The equation of state of the spinless t–V model on the two-leg ladder

Spinless fermions move on an infinite one-dimensional lattice with sites A and B in each cell. Each cell's bonds, with the far end's cell offset in brackets, are of two types:
  α (legs): A–A(1), B–B(1), with t = 1, V = 2
  β (rungs): A–B, with t = 0.5, V = 1
Each site has three bonds.

  H = Σ_bonds [−t T_ij + V n_i n_j],

with T_ij = c†_i c_j + h.c. and n_i = c†_i c_i. Let e(n) be the ground-state energy per site at n fermions per site. What do bounds on it prove about the chemical potential, the charge gap at n = 1/2 and phase separation?

Bounds are rounded outwards (lower ones down, upper ones up), the lines' intercepts down and trial values Φ up; a tiny safety margin can shift even round values. Percentages come from the printed numbers.

Lower bounds come from Anderson's argument. In a symmetry-averaged state equivalent terms have equal means, so one cell of H − μ Σ n_i has the same mean as any cluster operator h with the same total coefficient for each type of term. That mean is at least the lowest level of h over all particle numbers. All sites are equivalent. The coefficients are optimized on the sites A0 B0 A1 B1 A2 B2, and then on A0 B0 A1 B1 A2 B2 A3 B3 A4 B4 A5 B5 A6, in 3 s a point. Sites are named by position, so B1 is site B of cell 1. Upper bounds are from matrix-product states of bond dimension up to 56. The gap between the two is given relative to the energy that the upper bound gains over uncorrelated sites, filled at random.

At n = 1/2, with sites numbered from 1 as listed, the coefficients on six sites, at μ = 2.5, round to
  h = −2(T_13 + T_24 + T_35 + T_46)/4 − 0.03(T_12 + T_56)/2 − 0.47 T_34 + 4(n_1 n_3 + n_2 n_4 + n_3 n_5 + n_4 n_6)/4 − 0.47(n_1 n_2 + n_5 n_6)/2 + 1.47 n_3 n_4 − 1.53(n_1 + n_2 + n_5 + n_6)/4 − 3.47(n_3 + n_4)/2.
With 0, 1, 2, … fermions the lowest levels are about 0.00, −2.45, −3.354, −3.353, −3.354, −2.45, 0.00. The proved minimum gives e ≥ [−3.3541 + 2.5]/2 ≥ −0.4271. A separate certificate, not shown, has less rounded coefficients, and its own minimum over all particle numbers gives −0.4265.

The table's other lower bounds, including all those on 13 sites, come from separate certificates that are not shown. Unless stated otherwise, what follows uses the better lower bound in each row. Each certificate holds at every density, as a line of slope μ below e(n).
n | lower bound, 6 sites | lower bound, 13 sites | upper bound | uncorrelated sites | gap | the better bound's line
1/6 | −0.4167 | −0.3599 | −0.3470 | 0.0694 | 3.1% | −0.1536 − 1.238n
1/4 | −0.5171 | −0.4538 | −0.4338 | 0.1563 | 3.4% | −0.2268 − 0.908n
1/3 | −0.6170 | −0.4965 | −0.4729 | 0.2778 | 3.1% | −0.4392 − 0.172n
1/2 | −0.4265 | −0.3308 | −0.3097 | 0.6250 | 2.3% | −1.5808 + 2.5n
2/3 | 0.2164 | 0.3368 | 0.3604 | 1.1111 | 3.1% | −3.1112 + 5.172n
3/4 | 0.7329 | 0.7962 | 0.8162 | 1.4063 | 3.4% | −3.6333 + 5.906n
5/6 | 1.2499 | 1.3068 | 1.3196 | 1.7361 | 3.1% | −3.8924 + 6.239n
Exactly, e(0) = 0 and e(1) = 2.5.

Since e is convex, its slopes on either side of n lie between those of any chords to a lower and a higher density. The best chords give:
  n = 1/6: μ ≥ (−0.3599 − 0)/(1/6) ≥ −2.16 and μ ≤ (−0.4338 + 0.3599)/(1/12) ≤ −0.88
  n = 1/4: μ ≥ (−0.4538 + 0.3470)/(1/12) ≥ −1.29 and μ ≤ (−0.4729 + 0.4538)/(1/12) ≤ −0.22
  n = 1/3: μ ≥ (−0.4965 + 0.4338)/(1/12) ≥ −0.76 and μ ≤ (−0.3097 + 0.4965)/(1/6) ≤ 1.13
  n = 1/2: μ ≥ (−0.3308 + 0.4729)/(1/6) ≥ 0.85 and μ ≤ (0.3604 + 0.3308)/(1/6) ≤ 4.15
  n = 2/3: μ ≥ (0.3368 + 0.3097)/(1/6) ≥ 3.87 and μ ≤ (0.8162 − 0.3368)/(1/12) ≤ 5.76
  n = 3/4: μ ≥ (0.7962 − 0.3604)/(1/12) ≥ 5.22 and μ ≤ (1.3196 − 0.7962)/(1/12) ≤ 6.29
  n = 5/6: μ ≥ (1.3068 − 0.8162)/(1/12) ≥ 5.88 and μ ≤ (2.5 − 1.3068)/(1/6) ≤ 7.16
The charge gap at n = 1/2, the jump of the slope, is at most 4.15 − 0.85 = 3.3. Chords cannot show that it is positive.

If two densities coexist, e is linear between them. That rules out these pairs, and any that enclose them:
  0 and 1/4: mixed with weights 1/3 and 2/3, they have energy at least −0.3026, but e(1/6) ≤ −0.3470;
  1/6 and 1/3: mixed with weights 1/2 and 1/2, they have energy at least −0.4282, but e(1/4) ≤ −0.4338;
  1/4 and 1/2: mixed with weights 2/3 and 1/3, they have energy at least −0.4128, but e(1/3) ≤ −0.4729;
  1/3 and 2/3: mixed with weights 1/2 and 1/2, they have energy at least −0.0799, but e(1/2) ≤ −0.3097;
  1/2 and 3/4: mixed with weights 1/3 and 2/3, they have energy at least 0.4205, but e(2/3) ≤ 0.3604;
  2/3 and 5/6: mixed with weights 1/2 and 1/2, they have energy at least 0.8218, but e(3/4) ≤ 0.8162;
  3/4 and 1: mixed with weights 2/3 and 1/3, they have energy at least 1.3641, but e(5/6) ≤ 1.3196.

At a given μ the density minimizes e − μn. A line a + sn and a trial value Φ of e − μn then require a + (s − μ)n ≤ Φ.
  At μ = 0.5 the state with n = 1/3 reaches −0.6395, so n ≥ (−0.6395 + 0.4392)/(−0.172 − 0.5) ≥ 0.29 and n ≤ (−0.6395 + 1.5808)/(2.5 − 0.5) ≤ 0.48.
  At μ = 2 the state with n = 1/2 reaches −1.3097, so n ≥ (−1.3097 + 0.4392)/(−0.172 − 2) ≥ 0.40 and n ≤ (−1.3097 + 1.5808)/(2.5 − 2) ≤ 0.55.
  At μ = 3 the state with n = 1/2 reaches −1.8097, so n ≥ (−1.8097 + 1.5808)/(2.5 − 3) ≥ 0.45 and n ≤ (−1.8097 + 3.1112)/(5.172 − 3) ≤ 0.60.
  At μ = 4.5 the state with n = 2/3 reaches −2.6396, so n ≥ (−2.6396 + 1.5808)/(2.5 − 4.5) ≥ 0.52 and n ≤ (−2.6396 + 3.1112)/(5.172 − 4.5) ≤ 0.71.